Heat-bath dynamics of an Ising chain with second-neighbour coupling

Each site of an infinite chain has a spin + or −. A configuration's weight has a factor 2 for each pair of equal neighbours, 3/2 for each equal pair at distance 2 and 4 for each + spin. At rate 1 each site is redrawn given all the others. Bound the generator's gap Δ in equilibrium.

All bounds are rounded outwards (lower ones down, upper ones up). The percentage width comes from the printed bounds, as does the percentage after “at least”, which is rounded down.

Minus the generator is H = Σhᵢ, with projectors hᵢ = 1 − (conditional average over site i). In each context, with a dot for that site, the odds of +:− are
36:1 in ++·++
16:1 in ++·+− −+·++
9:1 in ++·−+ +−·++
4:1 in ++·−− +−·+− −+·−+ −−·++
9:4 in +−·−+
1:1 in +−·−− −−·−+
64:9 in −+·+−
16:9 in −+·−− −−·+−
4:9 in −−·−−

Path coupling gives Δ ≥ κ if a one-site difference between two copies always heals faster, by κ, than it spreads. It spreads to a neighbour at the difference of that neighbour's two flip rates. The worst contexts, one for each net rate:
context | healing rate | spreading rates at offsets −2,−1,1,2 | net
−+−−·−−+− | 1 | 4/25, 3/10, 3/10, 4/25 | 2/25
++−−·−−−+ | 1 | 1/10, 3/10, 108/325, 5/26 | 49/650
+−+−·−−−+ | 1 | 5/26, 432/1825, 108/325, 5/26 | 44/949
+−−−·+−−− | 1 | 5/26, 3/10, 108/325, 4/25 | 1/65
+−−−·−−−+ | 1 | 5/26, 108/325, 108/325, 5/26 | −16/325
So it fails.

H² is H plus anticommutators, and only nearby ones can be negative. They obey {hᵢ,hⱼ} ≥ −c(hᵢ + hⱼ), with c the largest canonical correlation below 1 between the two sites, given the rest. The leading cases at each distance, one for each nonzero value:
context | joint weights | c²
++··−+ | [[144,16], [9,4]] | 432²/(160·13·153·20) = 162/5525
++··−− | [[16,4], [1,1]] | 12²/(20·2·17·5) = 18/425
+−··+− | [[576,81], [64,36]] | 15552²/(657·100·640·117) = 5832/118625
+−··−+ | [[4,1], [1,1]] | 3²/(5·2·5·2) = 9/100
+−··−− | [[16,9], [4,9]] | 108²/(25·13·20·18) = 162/1625
−+··−− | [[64,16], [9,9]] | 432²/(80·18·73·25) = 648/9125
−−··−− | [[64,36], [36,81]] | 3888²/(100·117·100·117) = 11664/105625
++·−·++ | [[36,4], [4,1]] | 20²/(40·5·40·5) = 1/100
++·−·+− | [[144,36], [16,9]] | 720²/(180·25·160·45) = 2/125
++·−·−+ | [[9,4], [1,1]] | 5²/(13·2·10·5) = 1/52
+−·−·+− | [[36,9], [16,9]] | 180²/(45·25·52·18) = 2/65
+−·−·−+ | [[9,4], [4,4]] | 20²/(13·8·13·8) = 25/676
−+·+·−− | [[256,64], [16,9]] | 1280²/(320·25·272·73) = 64/6205
−+·−·+− | [[64,16], [16,9]] | 320²/(80·25·80·25) = 16/625
So c ≤ 108/325 and 5/26 at distances 1 and 2: H² ≥ (1 − 2Σc)H has coefficient −0.0492 and fails.

The transfer matrix on ++, +−, −+, −− is [[24,2,0,0], [0,0,12,4], [16,3,0,0], [0,0,8,6]]/2. From x⁴ − 15x³ + 27x² + 75x − 100 = 0 its top eigenvalue is 12.38, with left vector (1, 0.08656, 0.04790, 0.01845) and right (1, 0.3832, 0.6925, 0.2952). Unrounded, these give P(+++) = 0.904, P(++−) = 0.0289, P(+−+) = 0.0271, P(+−−) = 0.00385, P(−++) = 0.0289, P(−+−) = 0.00207, P(−−+) = 0.00385, P(−−−) = 0.00123, which add up to 1 before rounding.

Upper bounds. A test function Σₓe^(ikx)uₓ gives Δ ≤ f/S, its Dirichlet form over its variance, per site. Below, [w] is 1 where the string w occurs and 0 elsewhere. For u = spin at k = 0, f sums probability × rate × |change|² over one direction of each move that contributes: ++(−→+)++ 0.0236 × 36/37 × 4; ++(−→+)+− 0.00169 × 16/17 × 4; ++(−→+)−+ 0.00272 × 9/10 × 4; ++(−→+)−− 0.000870 × 4/5 × 4; −+(−→+)++ 0.00169 × 16/17 × 4; −+(−→+)+− 0.000122 × 64/73 × 4; −+(−→+)−+ 0.000196 × 4/5 × 4; −+(−→+)−− 0.0000625 × 16/25 × 4; +−(−→+)++ 0.00272 × 9/10 × 4; +−(−→+)+− 0.000196 × 4/5 × 4; +−(−→+)−+ 0.000707 × 9/13 × 4; +−(−→+)−− 0.000226 × 1/2 × 4; −−(−→+)++ 0.000870 × 4/5 × 4; −−(−→+)+− 0.0000625 × 16/25 × 4; −−(−→+)−+ 0.000226 × 1/2 × 4; −−(−→+)−− 0.0000723 × 4/13 × 4. S is the Fourier sum of the covariances at all distances, and both come from unrounded values. The best few distinct bounds from each length of string, with k the best multiple of π/2 or π/3 for each u:
u | mean | covariance at distance 0, 1, … | k | S | f | Δ ≤
spin | 0.928 | 0.139, 0.0151, 0.00803 | 0 | 0.1901 | 0.1347 | 0.709
[++] | 0.933 | 0.0625, 0.0336, 0.00564 | 0 | 0.147 | 0.112 | 0.762
[+−] | 0.0309 | 0.0300, −0.000958, 0.000859 | 0 | 0.02992 | 0.02698 | 0.902
[+++] | 0.904 | 0.0867, 0.0587, 0.0316 | 0 | 0.2831 | 0.2257 | 0.798
[++−] | 0.0289 | 0.0280, −0.000834, −0.000834 | 0 | 0.02437 | 0.02345 | 0.963
[++++] | 0.876 | 0.108, 0.0814, 0.0551, 0.0296 | 0 | 0.456 | 0.376 | 0.825
Optimizing u on 3, 4, 5, 7, 9 sites (4, 8, 16, 64, 256 parameters, 0.5 s) gives Δ ≤ 0.7000, 0.6971, 0.6964, 0.6963, 0.6963 at k = 0.

Lower bounds. Let εₘ be the least nonzero level of m consecutive terms with the worst fixed boundary. Terms more than 2 apart commute, so their products are ≥ 0, and ‖h‖ ≤ 1. Squaring the block and adding its translates, as Knabe did, then gives Δ ≥ (mεₘ − 2²)/(m − 2). Gosset and Mozgunov's weights j(m + 1 − j) on the terms give (225/196)(ε₈ − 8/15) at m = 8. A semidefinite program also finds a γ for which H² − γH splits into positive m-term pieces and positive distant products, so Δ ≥ γ.
m | largest matrix | εₘ ≥ | that boundary | Knabe | Gosset–Mozgunov | unknowns in the program | γ | seconds
3 | 8 | 0.4859 | −−…−− | none | none | 96 | 0.447 | 0.08
4 | 16 | 0.4582 | −−…−− | none | none | 448 | 0.615 | 0.2
5 | 32 | 0.4814 | −−…−− | none | none | 1920 | 0.686 | 2
6 | 64 | 0.5163 | −−…−− | none | none | 7936 | 0.6945 | 90
7 | 128 | 0.5483 | −−…−− | none | none | – | not run | 0.1
8 | 256 | 0.5718 | −−…−− | 0.0957 | 0.0441 | – | not run | 0.5

So 0.6945 ≤ Δ ≤ 0.6963, a width of 0.26% of the upper bound. The level ε₈ ≤ 0.5719, with 7, 13, 16, 14, 14, 16, 13, 7% of its energy on successive terms, lies at least 17% below Δ: the ends put it inside the bulk gap.